A two-dimensional donor in a disc with a magnetic field, a flux line and a Robin wall: Temple and Lehmann bounds

In effective atomic units, H = ½(−i∇ + A)² − 2/r acts in the 2D continuum region r < 1, with ∂ψ/∂r = −2ψ at r = 1. The vector potential A_φ = r + 0.5/r describes a uniform field B = 2 and a line of 0.5 flux quanta at the centre. States go as e^(imφ). The wave function is regular at r = 0. Enclose E, the lowest level with m = 0. Levels are counted within that sector.

Bounds, including intermediate ones, are rounded outwards (lower ones down, upper ones up). Gaps and percentages come from the printed numbers.

If E < ρ ≤ E₂, the second level, then (H − E)(H − ρ) ≥ 0. That gives Temple's E ≥ ⟨H⟩ − variance/(ρ − ⟨H⟩) whenever ⟨H⟩ < ρ. Here ½(m/r + A_φ)² = 0.125/r² + 0.5 + ½r², so the kinetic energy has angular momentum 1/2. A polynomial with one node whose local energy Hψ/ψ is proved to exceed 7.49 shows that E₂ does too. Rounding down, take ρ = 7.4.

Put r = x and write the radial function as r^(1/2) f(x). On 0 < x < 1,
  Hf = [−x f″ − 2f′ − (4 − x − x³)f]/(2x).
The measure is x² dx, and f needs f′(1) = −(5/2)f(1). The first three basis functions are
  f₁ = 7 − 5x,  Hf₁ = −9/x + 27/2 − (5/2)x + (7/2)x² − (5/2)x³
  f₂ = 9x − 7x²,  Hf₂ = −9/x + 3 + (37/2)x − (7/2)x² + (9/2)x³ − (7/2)x⁴
  f₃ = 11x² − 9x³,  Hf₃ = −33 + 32x + (47/2)x² − (9/2)x³ + (11/2)x⁴ − (9/2)x⁵
i, j | ⟨fᵢ, fⱼ⟩ | ⟨fᵢ, Hfⱼ⟩ | ⟨Hfᵢ, Hfⱼ⟩
1, 1 | 23/6 | −1217/420 | 99041/5040
1, 2 | 167/60 | −1067/1680 | 248909/10080
2, 2 | 11/5 | 4787/2520 | 1006603/27720
1, 3 | 227/105 | 131/840 | 104549/5544
2, 3 | 101/56 | 6749/2520 | 3836521/110880
3, 3 | 43/28 | 20687/5544 | 6786841/144144

Alone, f₁ has ⟨H⟩ = −1217/1610 ≈ −0.7559 and variance 4.555. Subtracting 4.555/8.156 ≈ 0.5585 gives E ≥ −1.315.
The 2×2 secular equation 118608ε² − 767672ε − 1020851 = 0 has roots −1.1318 and 7.6043 (rounded up), so E ≤ −1.1318. Lehmann's vector, which maximizes the Temple bound, is near
  f = 2f₁ − f₂ = 14 − 19x + 7x²,
  Hf = −9/x + 24 − (47/2)x + (21/2)x² − (19/2)x³ + (7/2)x⁴,
with ⟨H⟩ = −18019/16128 ≈ −1.117 and variance 1.274. Subtracting 1.274/8.517 ≈ 0.150 gives E ≥ −1.267.
The 3×3 secular equation ε³ − 34.0717ε² + 168.557ε + 241.813 ≈ 0 has roots −1.1555, 7.5650 and 27.663 (rounded up), so E ≤ −1.1555. Lehmann's vector is near
  f = 32f₁ − 31f₂ + 9f₃ = 224 − 439x + 316x² − 81x³,
  Hf = −9/x + 42 − (731/2)x + 432x² − 260x³ + 158x⁴ − (81/2)x⁵,
with ⟨H⟩ ≈ −1.1173 and variance 0.3379. Subtracting 0.3379/8.517 ≈ 0.0397 gives E ≥ −1.1570.

More polynomials close the gap, which is given relative to Δ = E₂ − E ≈ 8.65:
functions | Ritz upper | Temple with Ritz's vector | Lehmann lower | gap/Δ | seconds
1 | −0.75 | −1.32 | −1.32 | 0.066 | 0.001
2 | −1.13 | −1.27 | −1.27 | 0.016 | 0.002
3 | −1.1555 | −1.1627 | −1.1568 | 1.5e-4 | 0.004
4 | −1.15606 | −1.15627 | −1.15619 | 1.5e-5 | 0.004
6 | −1.156075900 | −1.156075980 | −1.156075942 | 4.9e-9 | 0.007

At ρ = 7.4, raising the lower bound from −1.1568 to −1.156075942 closes 56% of the 3-function gap.

Local-energy bounds on the same level as the outer wall moves:
outer wall's r | lower | upper
0.7 | −0.8246 | −0.8245
0.9 | −1.0990 | −1.0989
1 | −1.1561 | −1.1560
1.3 | −1.2096 | −1.2095